Diamagnetism and the Landau bound combined

(a) A particle in the plane has H = Π² + V, where Π = p − A and ħ = 2m = 1. The field curl A is B = 6r + 4, and V = r⁴/2. Enclose its lowest energy E₀ over all angular momenta.
(b) As in (a), with V = 2r⁴.
(c) As in (a), with V = 3r⁴.

Bounds are rounded outwards (lower ones down, upper ones up). Gaps and percentages come from the rounded numbers as printed.

(a) As [Π₁, Π₂] = iB, Π² − B is a square. By the diamagnetic inequality also Π² ≥ div W − W² for any radial field W, with div W = W′ + W/r. Mixing them in shares θ and 1 − θ gives H ≥ U = V + θB + (1 − θ)(div W − W²).

θ = 1 has U = r⁴/2 + 6r + 4, and so E₀ ≥ 4.

θ = 0 with W = r has
  U = r⁴/2 + (2 − r²) = r⁴/2 − r² + 2
  U − 3/2 = r⁴/2 − r² + 1/2 = (1/2)(r² − 1)² ≥ 0
so E₀ ≥ 3/2 = 1.5.

θ = 3/4 with W = 13r/4 + 1/2 has
  U = r⁴/2 + (3/4)(6r + 4) + (1/4)(−169r²/16 − 13r/4 + 25/4 + 1/(2r)) = r⁴/2 − 169r²/64 + 59r/16 + 73/16 + 1/(8r)
  r(U − 23/4) = r⁵/2 − 169r³/64 + 59r²/16 − 19r/16 + 1/8 = (r − 4/3)²[(9/8)(r − 1/4)² + r³/2 + 135r²/2048] + 875r⁴/6144 + 481r³/2304 ≥ 0
so E₀ ≥ 23/4 = 5.75.

Upper bound. Take A azimuthal, of size 2r² + 2r. Radial states see the potential 9r⁴/2 + 8r³ + 4r². The state ψ = e^(−a²r²/2) has ⟨rⁿ⁺²⟩/⟨rⁿ⟩ = (n + 2)/(2a²) and ⟨r⟩ = √π/(2a), and kinetic energy a². So ⟨H⟩ = a² + 9/a⁴ + 6√π/a³ + 4/a², which has a minimum near a = 2.01, and a = 2 gives E₀ ≤ 4 + 9/16 + 3√π/4 + 1 = 89/16 + 3√π/4 < 6.892.

So 5.750 ≤ E₀ ≤ 6.892, a gap of 17% of ⟨Π²⟩ (6.80). Numerically (uncertified) E₀ ≈ 6.8631. On the same scale the lower bounds 4.000, 1.500 and 5.750 miss it by 42%, 79% and 16%, and the upper by 0.43%.

(b) θ = 1 has U = 2r⁴ + 6r + 4, and so E₀ ≥ 4.

θ = 0 with W = r²/2 + 3r/2 has
  U = 2r⁴ + (−r⁴/4 − 3r³/2 − 9r²/4 + 3r/2 + 3) = 7r⁴/4 − 3r³/2 − 9r²/4 + 3r/2 + 3
  U − 9/4 = 7r⁴/4 − 3r³/2 − 9r²/4 + 3r/2 + 3/4 = r(r − 7/6)²(7r/4 + 31/12) + (67/48)(r − 13/18)² + 341/15552 ≥ 0
so E₀ ≥ 9/4 = 2.25.

θ = 3/4 with W = 4r + 1/2 has
  U = 2r⁴ + (3/4)(6r + 4) + (1/4)(−16r² − 4r + 31/4 + 1/(2r)) = 2r⁴ − 4r² + 7r/2 + 79/16 + 1/(8r)
  r(U − 2617/432) = 2r⁵ − 4r³ + 7r²/2 − 121r/108 + 1/8 = (r − 1/3)²[(r − 1/2)²(2r + 11/6) + (3/2)(r − 2/3)²] + r²/216 ≥ 0
so E₀ ≥ 2617/432 > 6.05.

Upper bound. Take A azimuthal, of size 2r² + 2r. Radial states see the potential 6r⁴ + 8r³ + 4r². The state ψ = e^(−a²r²/2) has ⟨rⁿ⁺²⟩/⟨rⁿ⟩ = (n + 2)/(2a²) and ⟨r⟩ = √π/(2a), and kinetic energy a². So ⟨H⟩ = a² + 12/a⁴ + 6√π/a³ + 4/a², which has a minimum near a = 2.05, and a = 2 gives E₀ ≤ 4 + 3/4 + 3√π/4 + 1 = 23/4 + 3√π/4 < 7.08.

So 6.05 ≤ E₀ ≤ 7.08, a gap of 15% of ⟨Π²⟩ (6.81). Numerically (uncertified) E₀ ≈ 7.035. On the same scale the lower bounds 4.00, 2.25 and 6.05 miss it by 45%, 70% and 14%, and the upper by 0.66%.

(c) θ = 1 has U = 3r⁴ + 6r + 4, and so E₀ ≥ 4.

θ = 0 with W = r²/2 + 3r/2 has
  U = 3r⁴ + (−r⁴/4 − 3r³/2 − 9r²/4 + 3r/2 + 3) = 11r⁴/4 − 3r³/2 − 9r²/4 + 3r/2 + 3
  U − 3 = 11r⁴/4 − 3r³/2 − 9r²/4 + 3r/2 = r(r − 2/3)²(11r/4 + 7/6) + r(r − 23/24)² + 109r/1728 ≥ 0
so E₀ ≥ 3.

θ = 3/4 with W = 9r/2 + 1/4 has
  U = 3r⁴ + (3/4)(6r + 4) + (1/4)(−81r²/4 − 9r/4 + 143/16 + 1/(4r)) = 3r⁴ − 81r²/16 + 63r/16 + 335/64 + 1/(16r)
  r(U − 49/8) = 3r⁵ − 81r³/16 + 63r²/16 − 57r/64 + 1/16 = (r − 1/6)²[(r − 2/3)²(3r + 639/128) + r²/128 + 49r/96] + (25/288)(r − 1/10)² ≥ 0
so E₀ ≥ 49/8 > 6.12.

Upper bound. Take A azimuthal, of size 2r² + 2r. Radial states see the potential 7r⁴ + 8r³ + 4r². The state ψ = e^(−a²r²/2) has ⟨rⁿ⁺²⟩/⟨rⁿ⟩ = (n + 2)/(2a²) and ⟨r⟩ = √π/(2a), and kinetic energy a². So ⟨H⟩ = a² + 14/a⁴ + 6√π/a³ + 4/a², which has a minimum near a = 2.07, and a = 2 gives E₀ ≤ 4 + 7/8 + 3√π/4 + 1 = 47/8 + 3√π/4 < 7.21.

So 6.12 ≤ E₀ ≤ 7.21, a gap of 16% of ⟨Π²⟩ (6.82). Numerically (uncertified) E₀ ≈ 7.144. On the same scale the lower bounds 4.00, 3.00 and 6.12 miss it by 46%, 61% and 15%, and the upper by 0.97%.